Young-diagram inequalities for an SU(3) strip with three sites, one triangle and one square per cell

For each n ∈ ℤ, the sites aₙ, bₙ and cₙ have three states (colours), P swaps two sites, and

H = Σₙ [P(aₙ, bₙ) + 2 [P(aₙ, cₙ) + P(aₙ, aₙ₊₁) + P(bₙ, cₙ) + P(cₙ, aₙ₊₂)]].

Bound the ground-state energy per cell, e, in exact rationals.

Bounds and percentage ranges are rounded outwards (lower ends down, upper ends up), but values after ≈ are rounded to the nearest. The gap and percentages come from the printed bounds.

Averaged over n, let x = ⟨P(aₙ, bₙ)⟩, y = ⟨P(aₙ, cₙ)⟩, z = ⟨P(aₙ, aₙ₊₁)⟩, u = ⟨P(bₙ, cₙ)⟩ and v = ⟨P(cₙ, aₙ₊₂)⟩, so that e = x + 2y + 2z + 2u + 2v. A block here is two groups of sites, with one coupling inside each and one between them. The sum P(A) of all swaps in a group equals Σ(column − row) over the boxes of its Young diagram, which has at most three rows and is written by row lengths. The swaps across are P(A; B) = P(A ∪ B) − P(A) − P(B), and α⊗β → γ gives the diagrams of A, B and A ∪ B. A block's lowest level is a linear inequality on the means, and a linear program combines these.

Single bonds give x ≥ −1, y ≥ −1, z ≥ −1, u ≥ −1 and v ≥ −1, so e ≥ −1 − 2 − 2 − 2 − 2 = −9. Such blocks of three gain nothing in x, y, z, u and v alone.

Blocks of up to four sites:
- P(b₁, c₁, a₂; a₁) is least for [21]⊗[1] → [211], at −2 − 0 = −2, so x + y + z ≥ −2 (the last optimum had −3).
- 2P(a₁, c₁; b₁) − P(a₁, c₁) is least for [11]⊗[1] → [111], at 2(−3 + 1) − (−1) = −3, tied with [2]⊗[1] → [21], so 2x − y + 2u ≥ −3.
- P(a₁, a₃; c₁, a₂) is least for [11]⊗[2] → [211], at −2 + 1 − 1 = −2, tied with [2]⊗[11] → [211] and [2]⊗[2] → [22], so y + 2z + v ≥ −2 (was −4).
- P(a₁, b₁, a₃; c₁) is least for [21]⊗[1] → [211], at −2 − 0 = −2, so y + u + v ≥ −2 (was −3).
Then e = (1/3)(x + y + z) + (1/3)(2x − y + 2u) + (5/6)(y + 2z + v) + (7/6)(y + u + v) + (1/6)u ≥ −2/3 − 1 − 5/3 − 7/3 − 1/6 = −35/6 ≈ −5.8333. An optimal point is x = −5/6, y = −2/3, z = −1/2, u = −1, v = −1/3.

Blocks of five sites:
- P(c₁, a₂, b₃, c₃; a₃) is least for [22]⊗[1] → [221], at −2 − 0 = −2, tied with [31]⊗[1] → [311], so x + y + z + v ≥ −2 (was −7/3).
Then e = (x + y + z + v) + (1/2)(y + 2z + v) + (1/2)(y + u + v) + (3/2)u ≥ −2 − 1 − 1 − 3/2 = −11/2 = −5.5. An optimal point is x = −1/2, y = −1/2, z = −1/2, u = −1, v = −1/2.

Blocks of six sites:
- P(c₁, a₂, b₃, c₃, a₄; a₃) is least for [32]⊗[1] → [321], at 0 − 2 = −2, tied with [41]⊗[1] → [411], so x + y + 2z + v ≥ −2 (was −5/2).
Then e = (x + y + 2z + v) + (y + u + v) + u ≥ −2 − 2 − 1 = −5. An optimal point is x = −1, y = −1, z = 0, u = −1, v = 0.

All two-group blocks of up to six among nine consecutive sites (ordered a₁, b₁, c₁, a₂, …), with 24 unknowns, stay at −5.

From above, take products of antisymmetrized blocks. A swap is −1 inside one, and between blocks its mean is the chance of equal colours. Periods of 1, 2, 3 and 4 cells were searched.
- Single sites, repeated every two cells: give colour 1 to a₁, b₂, colour 2 to b₁, a₂ and colour 3 to c₁, c₂. Then x = 0, y = 0, z = 0, u = 0 and v = 0, so e ≤ 0.
- Pairs, repeated every two cells: antisymmetrize b₁c₁ in colours {1, 2} and b₂c₂ in colours {2, 3}; give colour 1 to a₂ and colour 3 to a₁. Then x = 0, y = 0, z = 0, u = −1 and v = 0, so e ≤ −2.
- Up to three sites, repeated every cell: antisymmetrize a₁b₁c₁ in a singlet. Then x = −1, y = −1, z = 1/3, u = −1 and v = 1/3, so e ≤ −11/3 ≈ −3.6667.

Numerically, weighted clusters of 9 sites certify e ≥ −4.773 (0.6 s for the best cluster tried), and a matrix-product state of bond dimension 32 certifies e ≤ −4.473 (4 s). The gap between the rational bounds −5 and −11/3 is 1.33, about 18% of the best upper bound's depth below the infinite-temperature energy of 3. By the numerical bounds, the rational lower bound's own error is 17 to 40% of that gap.

The matrix-product state has x = −0.803, y = −0.766, z = −0.086, u = −0.961 and v = −0.022 (uncertified).

With coupling J on the y, z, u and v bonds, e = x + Jy + Jz + Ju + Jv. The inequalities above give:

J | optimal x, y, z, u, v | e ≥
0 to 2 | −1, −1, 0, −1, 0 | −1 − 2J
2 to 4 | 0, −1/2, −1/2, −1, −1/2 | −(5/2)J